Order of two Bloch levels at Γ in a square lattice with plane group p4mm

A particle in the infinite continuum has H = −∇² + V, with

V = 0.3 C₁ − 0.6 C₂ − 0.1 C₃ + 0.3 C₄
C₁ = cos x + cos y
C₂ = cos x cos y
C₃ = cos 2x + cos 2y
C₄ = cos 2x cos 2y

Lengths are in units of a/2π and energies of (2πħ/a)²/2m, for a square of side a. Reciprocal vectors G = (h, j) have integer entries, and |G|² = h² + j².

At Bloch vector k = (0, 0), sector A is even under (x, y) → (−x, y), and odd under (y, x). Sector B is odd under (−x, y) and (−x, −y). Bound their lowest levels, E_A and E_B, and Δ = E_B − E_A.

Bounds are rounded outwards (lower ones down, upper ones up). Percentages, and bounds on Δ for this V, come from the printed numbers.

Term by term V ≥ −(0.3×2 + 0.6×1 + 0.1×2 + 0.3×1) = −1.7, and subdividing the cell proves V ≥ v = −1.11.

Sector A has symmetrized waves of kinetic energy 1, 4, 5, …, of which eight are needed.

function | kinetic energy t | mean square
f₁ = cos x − cos y | 1 | 1
f₂ = cos 2x − cos 2y | 4 | 1
f₃ = cos 2x cos y − cos x cos 2y | 5 | 1/2
f₄ = cos 3x − cos 3y | 9 | 1
f₅ = cos 3x cos y − cos x cos 3y | 10 | 1/2
f₆ = cos 3x cos 2y − cos 2x cos 3y | 13 | 1/2
f₇ = cos 4x cos y − cos x cos 4y | 17 | 1/2
f₈ = cos 4x cos 3y − cos 3x cos 4y | 25 | 1/2

C₁f₁ = (1/2) f₂
C₂f₁ = −(1/2) f₁ + (1/2) f₃
C₃f₁ = (1/2) f₁ − f₃ + (1/2) f₄
C₄f₁ = −(1/2) f₃ + (1/2) f₆
Vf₁ = 0.25 f₁ + 0.15 f₂ − 0.35 f₃ − 0.05 f₄ + 0.15 f₆
C₁f₃ = (1/2) f₂ + (1/2) f₅
C₂f₃ = (1/4) f₁ − (1/4) f₃ + (1/4) f₄ + (1/4) f₆
C₃f₃ = −(1/2) f₁ + (1/2) f₃ − (1/2) f₆ + (1/2) f₇
C₄f₃ = −(1/4) f₁ − (1/4) f₄ + (1/4) f₇ + (1/4) f₈
Vf₃ = −0.175 f₁ + 0.15 f₂ + 0.1 f₃ − 0.225 f₄ + 0.15 f₅ − 0.1 f₆ + 0.025 f₇ + 0.075 f₈

So f₁ has energy θ = 1 + 0.25 = 1.25, and squared couplings (after normalization) w₂ = 0.15² = 0.0225, w₃ = 0.35²/2 = 0.06125, w₄ = 0.05² = 0.0025 and w₆ = 0.15²/2 = 0.01125. Orthogonal to f₁ and f₃, H ≥ t + v ≥ 4 − 1.11 = 2.89. So E = 1.2164 is a lower bound if the Schur complement of H − E on f₁ and f₃ is nonnegative. Each other function lowers that by at most the product of its couplings over t + v − E, which leaves [[a, b], [b, c]], with
a = 0.0336 − 0.0225/1.6736 − 0.0025/6.6736 − 0.01125/10.6736 ≥ 0.01872
c = 1.9418 − 0.0225/1.6736 − 0.050625/6.6736 − 0.01125/7.6736 − 0.005/10.6736 − 0.0003125/14.6736 − 0.0028125/22.6736 ≥ 1.91869
|b| = |−0.175 − 0.0225/1.6736 − 0.01125/6.6736 + 0.0075/10.6736| ≤ 0.18943
As a > 0 and ac ≥ b², E_A ≥ 1.2164. From above, f₁ + u f₃ has energy (1.25 − 0.35 u + 2.55 u²)/(1 + 0.5 u²), and u = 0.091 gives E_A ≤ 1.2342.

Sector B starts at t = 1, 2, 4, …, of which eleven are needed.

function | t | mean square
g₁ = sin x | 1 | 1/2
g₂ = sin x cos y | 2 | 1/4
g₃ = sin 2x | 4 | 1/2
g₄ = sin 2x cos y | 5 | 1/4
g₅ = sin x cos 2y | 5 | 1/4
g₆ = sin 2x cos 2y | 8 | 1/4
g₇ = sin 3x | 9 | 1/2
g₈ = sin 3x cos y | 10 | 1/4
g₉ = sin x cos 3y | 10 | 1/4
g₁₀ = sin 3x cos 2y | 13 | 1/4
g₁₁ = sin 3x cos 3y | 18 | 1/4

C₁g₁ = g₂ + (1/2) g₃
C₂g₁ = (1/2) g₄
C₃g₁ = −(1/2) g₁ + g₅ + (1/2) g₇
C₄g₁ = −(1/2) g₅ + (1/2) g₁₀
Vg₁ = 0.05 g₁ + 0.3 g₂ + 0.15 g₃ − 0.3 g₄ − 0.25 g₅ − 0.05 g₇ + 0.15 g₁₀
C₁g₂ = (1/2) g₁ + (1/2) g₄ + (1/2) g₅
C₂g₂ = (1/4) g₃ + (1/4) g₆
C₃g₂ = (1/2) g₈ + (1/2) g₉
C₄g₂ = −(1/4) g₂ + (1/4) g₈ − (1/4) g₉ + (1/4) g₁₁
Vg₂ = 0.15 g₁ − 0.075 g₂ − 0.15 g₃ + 0.15 g₄ + 0.15 g₅ − 0.15 g₆ + 0.025 g₈ − 0.125 g₉ + 0.075 g₁₁

Here θ = 1 + 0.05 = 1.05, and w₂ = 0.3²/2 = 0.045, w₃ = 0.15² = 0.0225, w₄ = 0.3²/2 = 0.045, w₅ = 0.25²/2 = 0.03125, w₇ = 0.05² = 0.0025 and w₁₀ = 0.15²/2 = 0.01125. Keeping g₁ and g₂, with E = 0.945 below 4 − 1.11:
a = 0.105 − 0.0225/1.945 − 0.07625/2.945 − 0.0025/6.945 − 0.01125/10.945 ≥ 0.0661
c = 0.49 − 0.0225/1.945 − 0.0225/2.945 − 0.01125/5.945 − 0.008125/7.945 − 0.0028125/15.945 ≥ 0.4677
|b| = |0.15 + 0.0225/1.945 + 0.04125/2.945| ≤ 0.1756
As a > 0 and ac ≥ b², E_B ≥ 0.945. From above, g₁ + u g₂ has energy (1.05 + 0.3 u + 0.9625 u²)/(1 + 0.5 u²), and u = −0.32 gives E_B ≤ 1.002.

So far −0.2892 ≤ Δ ≤ −0.2144, which already puts B lower. Now let P project on a sector's n functions of least kinetic energy, listed above or not. Ritz's upper bound ignores the rest. Schur's lower bound keeps the couplings to them, but lowers V to −1.11 among them. Aronszajn's lowers W = V + 1.11 ≥ 0 to WP(PWP)⁻¹PW, and also bounds the second level, which Temple's inequality needs.

sector | n | Ritz (upper) | Schur | Aronszajn | Temple | (upper − best lower)/splitting | time
A | 1 | 1.250 | 1.212 | 1.213 | 1.191 | 14% | 2 ms
A | 3 | 1.2240 | 1.2219 | 1.2220 | 1.2174 | 0.76% | 2 ms
A | 7 | 1.2222532 | 1.2222482 | 1.2222482 | 1.2222160 | 0.0019% | 2 ms
B | 1 | 1.05 | 0.73 | 0.76 | −0.20 | 110% | 3 ms
B | 3 | 0.989 | 0.949 | 0.952 | 0.858 | 14% | 3 ms
B | 7 | 0.9598 | 0.9587 | 0.9587 | 0.9492 | 0.42% | 3 ms
B | 17 | 0.9588192 | 0.9588164 | 0.9588164 | 0.9587552 | 0.0011% | 3 ms

Hence −0.2634368 ≤ Δ ≤ −0.2634290, and B is lower. Among all the levels at this k (uncertified), E_A is band 5 and E_B is shared by bands 3 and 4.

First-order perturbation theory gives Δ = −0.2. Second order gives 1.25 − 0.0225/3 − 0.06125/4 − 0.0025/8 − 0.01125/12 ≈ 1.2259 for A, which is provably too high, by about 1.4% of |Δ|. For B it gives 1.05 − 0.045/1 − 0.0225/3 − 0.07625/4 − 0.0025/8 − 0.01125/12 ≈ 0.9772, which is provably too high, by about 7.0% of |Δ|.

By Hellmann–Feynman, ⟨C⟩ is a level's slope in that term's amplitude. The means in the converged states are uncertified, and the last column is proved.

term | mean in f₁ | in state A | in g₁ | in state B | Δ without the term
C₁ | 0 | −0.07 | 0 | −0.44 | [−0.204, −0.203]
C₂ | −1/2 | −0.45 | 0 | 0.06 | [0.0415, 0.0416]
C₃ | 1/2 | 0.41 | −1/2 | −0.38 | [−0.343, −0.342]
C₄ | 0 | −0.06 | 0 | −0.06 | [−0.264, −0.263]

Removing C₂ reverses the order.